The ground-state spin of Cr₈ as a ring of 8 with second-neighbour bonds

All 8 sites are Cr³⁺ (s = 3/2). H = Σ J Sᵢ·Sⱼ over 16 bonds (model values, cm⁻¹):
J = 16 on 1–3, 1–7, 2–4, 2–8, 3–5, 4–6, 5–7, 6–8
J = 10 on 1–2, 1–8, 2–3, 3–4, 4–5, 5–6, 6–7, 7–8
Without diagonalizing, which total spin from 0 to 12 has the least energy E(S)? M is the total Sᶻ.

Bounds are rounded outwards (lower ones down, upper ones up). Differences and the percentage come from the printed bounds.

Lieb–Mattis fails on the loop 1–2–3–1, with its 3 antiferromagnetic bonds. A best collinear state turns 2, 3, 6, 7 down and frustrates 1–8, 2–3, 4–5, 6–7, for an energy −468 + 2×90 = −288 and |M| = 0.

S(A) sums the spins on the sites A, and a ⊗ b → c gives the sizes of two spins and of their sum. In a coupled state Sᵢ acts as gᵢS(A) (projection theorem), with g = 1 at first. Joining A to B adds the energy K times the product S(A)·S(B), where K = Σ J gᵢgⱼ over the bonds between them:
  Align S(1,5) to 3: g = 1/2.
  Align S(2,6) to 3: g = 1/2.
  Align S(3,7) to 3: g = 1/2.
  Align S(4,8) to 3: g = 1/2.
  S(1,5) with S(3,7), 3 ⊗ 3 → 0: product (0 − 12 − 12)/2 = −12, K = 4×16×(1/2)×(1/2) = 16, energy −192.
  S(2,6) with S(4,8), 3 ⊗ 3 → 0: product (0 − 12 − 12)/2 = −12, K = 4×16×(1/2)×(1/2) = 16, energy −192.
So min E ≤ −2×192 = −384, with S = 0. A matrix-product state certifies E(0) ≤ −386.62. Any sector with a lower bound above that is out.

Split H − 44.5M into solvable pieces and their symmetry images, whose minima add up to a lower bound. M′ is a piece's own M:
  2.5 S(1,2,3)² − 7.5M′ is least at spin 1/2: 2.5×0.75 − 7.5×(1/2) = −1.875 [8 images]
  11 S(1,5)·S(3,7) − 22M′ is least at 3 ⊗ 3 → 1: 11×(−11) − 22×1 = −143; likewise S(2,6)·S(4,8)
Bonds in several pieces get their full J: 2×5 = 10 on 1–2; 11 + 5 = 16 on 1–3 (and bonds equivalent by symmetry). The pieces' fields total 22 + 3×7.5 = 44.5 on every site. Subtract the squares' s(s+1) terms, 225. The sum is −8×1.875 − 2×143 − 225 = −526, so at M = S, E(S) ≥ −526 + 44.5S. That reaches −386.62 at S ≈ 3.13, and excludes S ≥ 4.

A moment bound minimizes ⟨H⟩ requiring only ⟨O†O⟩ ≥ 0 for spin polynomials O of a given degree (at degree 3, scalars and vectors on connected sites), and that S² acts as S(S+1) in the moments used. Optimality adds two facts about a sector's lowest state: ⟨[H, Sᵢ·Sⱼ×Sₖ]⟩ = 0, and ⟨[O, [H, O]]⟩ ≥ 0 for O = Σ c Sᵢ·Sⱼ. Certified bounds on E(S) (costs are for S = 0), with a dash where one wasn't run:
S | multiplets | degree 1 (4 moments, <0.1 s) ≥ | degree 2 (42, <0.1 s) ≥ | + optimality (42, <0.1 s) ≥ | + degree 3 (258, 0.9 s) ≥ | trial ≤
0 | 364 | −480.01 | −388.09 | −387.94 | −386.65 | −386.62
1 | 1000 | −469.51 | −376.40 | −375.80 | −373.96 | −370.74
2 | 1400 | −448.51 | −353.00 | – | – | –
3 | 1505 | −417.01 | −318.68 | – | – | –
The spins not listed are already excluded.

Degree 1 removes none; degree 2 removes S = 1, 2 and 3. E(0) is enclosed to 0.03 cm⁻¹ (0.0078% of 386.62). So the ground state has S = 0, as the collinear state suggests. The lowest level of another spin lies between −373.96 + 386.62 = 12.66 and −370.74 + 386.65 = 15.91 cm⁻¹ higher.

Uncertified, symmetrized ⟨Sᵢ·Sⱼ⟩ at S = 0 in the last relaxation (trial state in brackets), for one bond of each symmetry class: −0.07 (−0.07) on 1–2, −2.98 (−2.98) on 1–3.